Overlapping pair projectors on a graph of six sites and seven bonds

Each site has d states, and Pᵢⱼ projects two sites on the pair state (i,j) = Σₖ|kk⟩/√d. Enclose the lowest eigenvalue E₀ of
  (a) H = −P₁₂ − 3P₂₃ − 3P₂₄ − 4P₃₄ − 4P₃₅ − 3P₄₅ − 3P₄₆, with d = 3
  (b) H = −2P₁₂ − P₂₃ − P₂₄ − 2P₃₄ − 2P₃₅ − P₄₅ − P₄₆, with d = 5
  (c) H = −P₁₂ − 3P₂₃ − 3P₂₄ − P₃₄ − P₃₅ − 3P₄₅ − 2P₄₆, with d = 3

Bounds, including intermediate ones, are rounded outwards (lower ones down, upper ones up). Percentages come from the rounded numbers as printed.

(a) Giving each term its own lowest eigenvalue, E₀ ≥ −21. Two projectors that share a site obey PP′P = P/d², so their ranges overlap by 1/d. Divide each bond's coupling into weights w for its two ends. Around one site, Σ wP is then at most the top eigenvalue of the Gram matrix with diagonal w and other entries √(ww′)/d. That matrix is diagonal plus rank one, so a number λ, no less than any w, is at least that eigenvalue if Σ w/(dλ − (d − 1)w) ≤ 1. Split −H into the left sides of
  P₁₂ + (1/2)P₂₃ + (1/2)P₂₄ ≤ 1.21, as 1/1.63 + 0.5/2.63 + 0.5/2.63 ≤ 0.9938
  (5/2)P₂₃ + 2P₃₄ + (7/2)P₃₅ ≤ 4.61, as 2.5/8.83 + 2/9.83 + 3.5/6.83 ≤ 0.9991
  (5/2)P₂₄ + 2P₃₄ + (5/2)P₄₅ + 3P₄₆ ≤ 5.05, as 2.5/10.15 + 2/11.15 + 2.5/10.15 + 3/9.15 ≤ 0.9999
  (1/2)P₃₅ + (1/2)P₄₅ ≤ 2/3, as 0.5/1 + 0.5/1 = 1
So E₀ ≥ −3461/300 ≥ −11.5367.

For an upper bound, take 2a + b + c with a = (1,2)(3,5)(4,6), b = (1,2)(3,4)(5,6), c = (1,6)(2,4)(3,5). Two such products, drawn together, form loops, and overlap by d^(loops − pairs). Pᵢⱼ multiplies that by 1 if i and j are an odd number of steps apart on a loop, by 1/d if an even number, and by 1/d² if on different loops. So
  ⟨a|H|a⟩ = −(8 + 13/9) = −85/9
  ⟨a|b⟩ = 1/3, ⟨a|H|b⟩ = −(1/3)(12 + 3/3 + 6/9) = −41/9
  ⟨a|c⟩ = 1/3, ⟨a|H|c⟩ = −(1/3)(11 + 10/9) = −109/27
  ⟨b|H|b⟩ = −(5 + 16/9) = −61/9
  ⟨b|c⟩ = 1/9, ⟨b|H|c⟩ = −(1/9)(15 + 6/3) = −17/9
  ⟨c|H|c⟩ = −(7 + 14/9) = −77/9
and ⟨H⟩ = [4·(−85/9) + 4·(−41/9) + 4·(−109/27) − 61/9 + 2·(−17/9) − 77/9]/[4 + 4·(1/3) + 4·(1/3) + 1 + 2·(1/9) + 1] = −154/15 ≤ −10.2666.

Hence −11.5367 ≤ E₀ ≤ −10.2666, a gap of 16% of the trial energy's depth below the spectrum's mean (at −7/3). Numerically (uncertified) E₀ ≈ −11.0673, so the upper bound has 63% of the slack.

(b) Term by term, E₀ ≥ −10. Split −H into the left sides of
  2P₁₂ + (1/2)P₂₃ + P₂₄ ≤ 2.11, as 2/2.55 + 0.5/8.55 + 1/6.55 ≤ 0.9955
  (1/2)P₂₃ + P₃₄ + (3/2)P₃₅ ≤ 1.65, as 0.5/6.25 + 1/4.25 + 1.5/2.25 ≤ 0.9820
  P₃₄ + (1/2)P₄₅ + P₄₆ ≤ 1.26, as 1/2.3 + 0.5/4.3 + 1/2.3 ≤ 0.9859
  (1/2)P₃₅ + (1/2)P₄₅ ≤ 0.6, as 0.5/1 + 0.5/1 = 1
So E₀ ≥ −5.62.

For an upper bound, take 3a + b with a = (1,2)(3,5)(4,6), b = (1,2)(3,4)(5,6). So
  ⟨a|H|a⟩ = −(5 + 5/25) = −26/5
  ⟨a|b⟩ = 1/5, ⟨a|H|b⟩ = −(1/5)(7 + 1/5 + 2/25) = −182/125
  ⟨b|H|b⟩ = −(4 + 6/25) = −106/25
and ⟨H⟩ = [9·(−26/5) + 6·(−182/125) − 106/25]/[9 + 6·(1/5) + 1] = −934/175 ≤ −5.3371.

Hence −5.62 ≤ E₀ ≤ −5.3371, a gap of 5.7% of the trial energy's depth below the spectrum's mean (at −2/5).

(c) Term by term, E₀ ≥ −14. Split −H into the left sides of
  P₁₂ + (3/2)P₂₃ + P₂₄ ≤ 2, as 1/4 + 1.5/3 + 1/4 = 1
  (3/2)P₂₃ + (1/2)P₃₄ + P₃₅ ≤ 1.84, as 1.5/2.52 + 0.5/4.52 + 1/3.52 ≤ 0.9900
  2P₂₄ + (1/2)P₃₄ + 3P₄₅ + 2P₄₆ ≤ 4.11, as 2/8.33 + 0.5/11.33 + 3/6.33 + 2/8.33 ≤ 0.9983
So E₀ ≥ −7.95.

For an upper bound, take 2a + b + c with a = (1,6)(2,3)(4,5), b = (1,6)(2,4)(3,5), c = (1,5)(2,3)(4,6). So
  ⟨a|H|a⟩ = −(6 + 8/9) = −62/9
  ⟨a|b⟩ = 1/3, ⟨a|H|b⟩ = −(1/3)(10 + 1/3 + 3/9) = −32/9
  ⟨a|c⟩ = 1/3, ⟨a|H|c⟩ = −(1/3)(8 + 6/9) = −26/9
  ⟨b|H|b⟩ = −(4 + 10/9) = −46/9
  ⟨b|c⟩ = 1/9, ⟨b|H|c⟩ = −(1/9)(13 + 1/3) = −40/27
  ⟨c|H|c⟩ = −(5 + 9/9) = −6
and ⟨H⟩ = [4·(−62/9) + 4·(−32/9) + 4·(−26/9) − 46/9 + 2·(−40/27) − 6]/[4 + 4·(1/3) + 4·(1/3) + 1 + 2·(1/9) + 1] = −91/12 ≤ −7.5833.

Hence −7.95 ≤ E₀ ≤ −7.5833, a gap of 6.1% of the trial energy's depth below the spectrum's mean (at −14/9). Numerically E₀ ≈ −7.7797, so the upper bound has 54% of the slack.